Ising model on the spinel cation lattice, with J₁, J₂, J₃, J₅ and h

The infinite spinel cation lattice has sites (1,1,−3), (3,−1,−1) of type A and (0,0,0), (2,2,0), (2,0,2), (0,2,2) of type B, repeated with periods (4,4,0), (4,0,4) and (0,4,4), with metric R² = x² + y² + z². Each site has a spin σ = ±1, and H = Σ J σᵢσⱼ − Σ h σᵢ, counting each pair once, with couplings labelled by symmetry class.

class | R² | example | pairs per site
1 | 8 | (0,0,0) to (2,2,0), B–B | 2
2 | 11 | (−3,1,1) to (0,0,0), A–B | 4
3 | 12 | (−1,3,−1) to (−3,1,1), A–A | 2/3
5 | 27 | (5,1,1) to (0,0,0), A–B | 4

Bound the ground-state energy per site, E₀, for (J₁, J₂, J₃, J₅, h) = (12, 2, 6, 1, 9), (3, 1, 1, 2, 2) and (4, 1, 2, 1, 4).

With spatial averages M = ⟨σ⟩ and C = ⟨σᵢσⱼ⟩, the energy per site is E = 2J₁C₁ + 4J₂C₂ + (2/3)J₃C₃ + 4J₅C₅ − (1/3)hM_A − (2/3)hM_B. An inequality that holds in every state of a small cluster can be averaged over all the cluster's symmetry images. That makes it a linear constraint on these moments in any configuration, periodic or not. Below, a, b, c, … are the values on a cluster's sites, in order, and brackets give the classes of their pairs. Each step adds a constraint that the last optimum violates, and minimizes E again. The steps were picked from a wider search, with the final certificate known.

For (12, 2, 6, 1, 9), E = −3M_A − 6M_B + 24C₁ + 8C₂ + 4C₃ + 4C₅. Term by term, E ≥ −49 at the moments (M_A, M_B, C₁, C₂, C₃, C₅) = (1, 1, −1, −1, −1, −1).
On the pair a (0,0,0), b (5,1,1) [types BA; in class 5], L₁ = ⟨(1−a)(1−b)⟩ = 1 − M_A − M_B + C₅ ≥ 0. It was −2 at the last optimum; now linear programming gives E ≥ −43 at (−1, 1, −1, −1, −1, −1).
On (0,0,0), (2,2,0) [types BB; in class 1], L₂ = ⟨(1−a)(1−b)⟩ = 1 − 2M_B + C₁ ≥ 0. It was −2; now E ≥ −40 at (0, 0, −1, −1, −1, −1).
On the equilateral triangle a (0,0,0), b (2,2,0), c (2,0,2) [types BBB; all pairs in class 1], ⟨(a+b+c)²⟩ = 3 + 6C₁ ≥ 1, as the sum is odd, so L₃ = 1 + 3C₁ ≥ 0. It was −2; now E ≥ −25 at (−1/3, 1/3, −1/3, −1, −1, −1).
On (−1,3,−1), (0,0,0), (−3,1,1) [types ABA; ab, bc in class 2; ac in 3], (a+b+c)² ≥ 1 gives L₄ = 1 + 2C₂ + C₃ ≥ 0. It was −2; now E ≥ −17 at (−1/3, 1/3, −1/3, −1, 1, −1).
On (0,0,0), (5,1,1), (0,2,2) [types BAB; ac in 1; ab, bc in 5], (a+b+c)² ≥ 1 gives L₅ = 1 + C₁ + 2C₅ ≥ 0. It was −4/3; now E ≥ −49/3 at (1/3, 1/3, −1/3, −1, 1, −1/3).
On the regular tetrahedron a (0,0,0), b (2,2,0), c (2,0,2), d (0,2,2) [types BBBB; all pairs in class 1], ⟨(a+b+c+d−1)²⟩ = 5 − 8M_B + 12C₁ ≥ 1, so L₆ = 1 − 2M_B + 3C₁ ≥ 0. It was −2/3; now E ≥ −46/3 at (2/3, 0, −1/3, −1, 1, −1/3).
On a (0,0,0), b (2,2,0), c (−3,1,1), d (2,0,2), e (0,2,2) [types BBABB; ab, ad, ae, bd, be, de in 1; ac, ce in 2; bc, cd in 5], ⟨(a+b+c+d+e)²⟩ = 5 + 12C₁ + 4C₂ + 4C₅ ≥ 1, so L₇ = 1 + 3C₁ + C₂ + C₅ ≥ 0. It was −4/3; now E ≥ −15 at (1, 0, −1/3, 0, −1, 0).
On (−1,3,−1), (−3,1,1) [types AA; in class 3], L₈ = ⟨(1−a)(1−b)⟩ = 1 − 2M_A + C₃ ≥ 0. It was −2; now E ≥ −12 at (0, 0, −1/3, 0, −1, 0).
The certificate is E + 12 = L₃ + 2L₄ + 3L₆ + 4L₇ + (3/2)L₈ + (1/2)(1 + C₃), in which no term is negative. From above, a search of periodic cells suggests σ = −1 only where y ≡ 1, 2 mod 4 (6-site cell). Per cell 8 of 12, 12 of 24, 4 of 4 and 12 of 24 pairs are antiparallel, which matches the optimum, so E₀ = −12.
Relative to the ordering energy (a uniformly random configuration’s energy minus this one’s), 12, the gap went 308%, 258%, 233%, 108%, 42%, 36%, 28%, 25%, 0, and dropping one constraint reopens it to 8.3% (L₃), 33% (L₄), 17% (L₆), 28% (L₇) or 25% (L₈). As C₅ = −L₃ − (1/2)L₄ + L₇ + (1/2)(1 + C₃), any configuration within ε of E₀ has −ε ≤ C₅ ≤ ε.

For (3, 1, 1, 2, 2), E = −(2/3)M_A − (4/3)M_B + 6C₁ + 4C₂ + (2/3)C₃ + 8C₅. With L₁ to L₈, E ≥ −38/5 at (−1/5, 3/5, 1/5, −1, 1, −3/5).
On (0,0,0), (−3,1,1), (0,2,2) [types BAB; ac in 1; ab, bc in 2], (a+b+c)² ≥ 1 gives L₉ = 1 + C₁ + 2C₂ ≥ 0. It was −4/5; now E ≥ −20/3 at (0, 1/2, 0, −1/2, 0, −1/2).
On the tetrahedron a (−1,3,−1), b (0,0,0), c (2,2,0), d (−3,1,1) [types ABBA; bc in 1; ab, ac, bd in 2; ad in 3; cd in 5], ⟨(a+b+c+d−1)²⟩ = 5 − 4M_A − 4M_B + 2C₁ + 6C₂ + 2C₃ + 2C₅ ≥ 1, so L₁₀ = 2 − 2M_A − 2M_B + C₁ + 3C₂ + C₃ + C₅ ≥ 0. It was −1; now E ≥ −19/3 at (−1/2, 1/2, 0, −1/2, 0, −1/2).
On the tetrahedron a (0,0,0), b (2,2,0), c (−3,1,1), d (2,0,2) [types BBAB; ab, ad, bd in 1; ac in 2; bc, cd in 5], ⟨(a+b+c+d−1)²⟩ = 5 − 2M_A − 6M_B + 6C₁ + 2C₂ + 4C₅ ≥ 1, so L₁₁ = 2 − M_A − 3M_B + 3C₁ + C₂ + 2C₅ ≥ 0. It was −1/2; now E ≥ −37/6 at (−1/4, 1/4, 0, −1/2, 0, −1/2).
On the sites of L₇, ⟨(a+b+2c+d+e−1)²⟩ = 9 − 4M_A − 8M_B + 12C₁ + 8C₂ + 8C₅ ≥ 1, so L₁₂ = 2 − M_A − 2M_B + 3C₁ + 2C₂ + 2C₅ ≥ 0. It was −1/4; now E ≥ −6 at (0, 0, 0, −1/2, 0, −1/2).
The certificate is E + 6 = (2/3)L₄ + (10/3)L₅ + (2/3)L₉ + (2/3)L₁₂. Take σ = −1 on type A and σ = +1 on type B. Per cell 0 of 12, 24 of 24, 0 of 4 and 24 of 24 pairs are antiparallel, and the moments are (−1, 1, 1, −1, 1, −1), so E₀ = −6.
Relative to the ordering energy, 6, the gap went 27%, 11%, 5.6%, 2.8%, 0, and dropping one constraint reopens it to 11% (L₄), 44% (L₅), 8.9% (L₉) or 2.8% (L₁₂).

For (4, 1, 2, 1, 4), E = −(4/3)M_A − (8/3)M_B + 8C₁ + 4C₂ + (4/3)C₃ + 4C₅. With L₁ to L₁₂, E ≥ −76/15 at (0, 1/5, −1/5, 0, −1, −2/5).
On (3,−1,−1), (0,0,0), (5,1,1) [types ABA; ab in 2; ac in 3; bc in 5], (a+b+c)² ≥ 1 gives L₁₃ = 1 + C₂ + C₃ + C₅ ≥ 0. It was −2/5; now E ≥ −108/23 at (4/23, 4/23, −5/23, −1/23, −15/23, −7/23).
On a (0,−2,−2), b (−2,0,−2), c (3,−1,−1), d (−1,3,−1), e (−2,−2,0), f (0,0,0), g (2,2,0), k (5,1,1), l (1,5,1), m (2,0,2), o (0,2,2), p (−1,−1,3), r (1,1,5) [types BBAABBBAABBAA], add these lines, whose means follow the arrows:
  −(c + d + k + l + p + r) → −6M_A
  −(a + b + e + g + m + o) − 2f → −8M_B
  3(ab + ae + be) + 2(af + bf + ef + fg + fm + fo) + gm + go + mo → 24C₁
  ac + bd + cf + df + ep + fp → 6C₂
  ck + dl + pr → 3C₃
  ad + ap + bc + bp + ce + de + fk + fl + fr + gr + ko + lm → 12C₅
Over 2¹³ states the least sum is −13, so L₁₄ = 13 − 6M_A − 8M_B + 24C₁ + 6C₂ + 3C₃ + 12C₅ ≥ 0. It was −12/23; now E ≥ −14/3 at (1/10, 1/5, −1/5, −1/10, −3/5, −3/10).
On a (1,1,−3), b (0,−2,−2), c (−2,0,−2), d (3,−1,−1), e (−1,3,−1), f (−2,−2,0), g (0,0,0), k (2,2,0), l (1,−3,1), m (−3,1,1), o (5,1,1), p (2,0,2), r (0,2,2), s (−1,−1,3) [types ABBAABBBAAABBA], add:
  −(a + d + e + l + m + s) → −6M_A
  −(g + k + p + r) − 2(b + c + f) → −10M_B
  3(bc + bf + cf + kp + kr + pr) + 2(bg + cg + fg + gk + gp + gr) → 30C₁
  3dg + 2(bd + ko + op) + ab + ac + ak + bl + ce + cm + dk + dp + ek + er + fl + fm + fs + lp + mr + ps + rs → 26C₂
  2do + ad + ae + dl + em + ls + ms → 8C₃
  4go + 2(cd + df + or) + ap + ar + be + bs + cs + ef + kl + km + lr + mp → 20C₅
Over 2¹⁴ states the least sum is −20, so L₁₅ = 10 − 3M_A − 5M_B + 15C₁ + 13C₂ + 4C₃ + 10C₅ ≥ 0. It was −1; now E ≥ −40/9 at (1/9, 1/9, −7/27, 1/27, −7/9, −7/27).
The certificate is E + 40/9 = (1/3)L₆ + (1/3)L₇ + (1/9)L₁₃ + (1/9)L₁₄ + (2/9)L₁₅. Take σ = −1 only at (2,0,−14), (0,2,−14), (1,1,−11), (0,−2,−10), (0,0,−8), (1,5,−7), (−2,2,−4), (0,4,−4), (1,1,−3), (0,0,0), (2,2,0), (3,3,3), (−2,2,4), (0,4,4), (−1,3,7), (0,0,8), (0,2,10), (3,3,11), (0,−2,14), (−2,0,14), (−1,3,15), (2,0,18), (0,2,18), (1,1,21), with periods (4,4,0), (4,−4,0), (4,0,36) (54-site cell). Per cell 68 of 108, 104 of 216, 32 of 36 and 136 of 216 pairs are antiparallel, which matches the optimum, so E₀ = −40/9.
Relative to the ordering energy, 40/9, the gap went 14%, 5.7%, 5.0%, 0, and dropping one constraint reopens it to 5.0% (L₆), 2.0% (L₇), 0.59% (L₁₃), 2.0% (L₁₄) or 5.0% (L₁₅). The simpler choice of σ = −1 only at (2,0,−14), (0,2,−14), (1,1,−11), (0,−2,−10), (−2,0,−10), (1,5,−7), (2,0,−6), (−2,2,−4), (1,1,−3), (0,0,0), (2,2,0), (3,3,3), (−2,2,4), (0,4,4), (−1,3,7), (0,0,8), (0,2,10), (3,3,11), (0,−2,14), (−2,0,14), (−1,3,15), with periods (4,4,0), (4,−4,0), (0,0,32) (48-site cell) has moments (1/8, 1/8, −1/4, 1/24, −3/4, −13/48), so the certificate's nonzero terms are L₇ = 1/48, L₁₃ = 1/48 and L₁₅ = 1/12, and it lies (1/3)·(1/48) + (1/9)·(1/48) + (2/9)·(1/12) = 1/36 above the lower bound.

The searches whose results were kept took 2 s.